Six-state clock model on the two-sublattice honeycomb lattice, with J₁ and J₂′

The infinite two-sublattice honeycomb lattice consists of the integer points (x, y) with x − y ≡ 1 (type A) or 2 (type B) mod 3, with metric R² = x² + xy + y². Each site has an angle φ that is a multiple of 60°, and H = Σ 2J cos(φᵢ − φⱼ), counting each pair once, with couplings labelled by symmetry class.

class | R² | example | pairs per site
1 | 1 | (1,0) to (0,1), A–B | 3/2
2′ | 3 | (2,0) to (0,1), B–B | 3/2

Bound the ground-state energy per site, E₀, for (J₁, J₂′) = (−2, 1) and (1, 1).

With spatial averages C = ⟨2cos(φᵢ − φⱼ)⟩, the energy per site is E = (3/2)J₁C₁ + (3/2)J₂′C₂′. An inequality that holds in every state of a small cluster can be averaged over all the cluster's symmetry images. That makes it a linear constraint on these moments in any configuration, periodic or not. Below, a, b, c, … are the values on a cluster's sites, in order, and brackets give the classes of their pairs. Each step adds a constraint that the last optimum violates, and minimizes E again. The steps were picked from a wider search, with the final certificate known.

For (−2, 1), E = −3C₁ + (3/2)C₂′. Term by term, E ≥ −9 at the moments (C₁, C₂′) = (2, −2).
On the triangle a (1,0), b (2,0), c (0,1) [ab, ac in class 1; bc in 2′], with [ab] for 2cos(a − b), −3[ab] − 3[ac] + 2[bc] ≥ −8 in all 6³ states, so L₁ = 4 − 3C₁ + C₂′ ≥ 0. It was −4 at the last optimum; now linear programming gives E ≥ −5 at (2/3, −2).
On the equilateral triangle a (1,−1), b (2,0), c (0,1) [all pairs in class 2′], [ab] + [ac] + [bc] ≥ −3 in all 6³ states, so L₂ = 1 + C₂′ ≥ 0. It was −1; now E ≥ −9/2 at (1, −1).
On the centred triangle a (1,−1), b (1,0), c (2,0), d (0,1) [ab, bc, bd in 1; ac, ad, cd in 2′], −3[ab] + 2[ac] + 2[ad] − 3[bc] − 3[bd] + 2[cd] ≥ −10 in all 6⁴ states, so L₃ = 10 − 9C₁ + 6C₂′ ≥ 0. It was −5; now E ≥ −11/3 at (14/9, 2/3).
On the sites of L₃, −5[ab] + 2[ac] + 2[ad] − 5[bc] − 5[bd] + 2[cd] ≥ −18 in all 6⁴ states, so L₄ = 6 − 5C₁ + 2C₂′ ≥ 0. It was −4/9; now E ≥ −7/2 at (4/3, 1/3).
The certificate is E + 7/2 = (1/8)L₃ + (3/8)L₄, in which no term is negative. From above, a search of periodic cells suggests φ = 300° at (0,1); φ = 180° at (1,2); otherwise φ = 240°, with periods (3,0), (0,3) (6-site √3×√3 cell). Per cell 2cos(φᵢ − φⱼ) sums to 12 over 9 and 3 over 9 pairs, which matches the optimum, so E₀ = −7/2.
Relative to the ordering energy (a uniformly random configuration’s energy minus this one’s), 7/2, the gap went 157%, 43%, 29%, 4.8%, 0, and dropping one constraint reopens it to 11% (L₃) or 4.8% (L₄). For general couplings the multipliers are (2J₁ + 5J₂′)/8 on L₃ and (−6J₁ − 9J₂′)/8 on L₄. Varying J₂′ alone, the proof holds for 4/5 ≤ J₂′ ≤ 4/3. Below 4/5 the structure is beaten by φ = 0° everywhere, with moments (2, 2).

For (1, 1), E = (3/2)C₁ + (3/2)C₂′. With L₁ to L₄, E ≥ −9/2 at (−2, −1).
On the sites of L₁, 3[ab] + 3[ac] + 2[bc] ≥ −8 in all 6³ states, so L₅ = 4 + 3C₁ + C₂′ ≥ 0. It was −3; now E ≥ −3 at (−1, −1).
On the sites of L₃, 3[ab] + 2[ac] + 2[ad] + 3[bc] + 3[bd] + 2[cd] ≥ −10 in all 6⁴ states, so L₆ = 10 + 9C₁ + 6C₂′ ≥ 0. It was −5; now E ≥ −13/6 at (−4/9, −1).
On the sites of L₃, [ab] + 2[ac] + 2[ad] + [bc] + [bd] + 2[cd] ≥ −6 in all 6⁴ states, so L₇ = 2 + C₁ + 2C₂′ ≥ 0. It was −4/9; now E ≥ −2 at (−2/3, −2/3).
The certificate is E + 2 = (1/8)L₆ + (3/8)L₇. Take φ = 240° where x + y ≡ 0 mod 2; otherwise φ = 60° (4-site cell). Per cell 2cos(φᵢ − φⱼ) sums to −4 over 6 and −4 over 6 pairs, which matches the optimum, so E₀ = −2.
Relative to the ordering energy, 2, the gap went 125%, 50%, 8.3%, 0, and dropping one constraint reopens it to 20% (L₆) or 8.3% (L₇). As C₂′ = −2/3 − (1/12)L₆ + (3/4)L₇, any configuration within ε of E₀ has −2/3 − (2/3)ε ≤ C₂′ ≤ −2/3 + 2ε.

The searches whose results were kept took 0.07 s.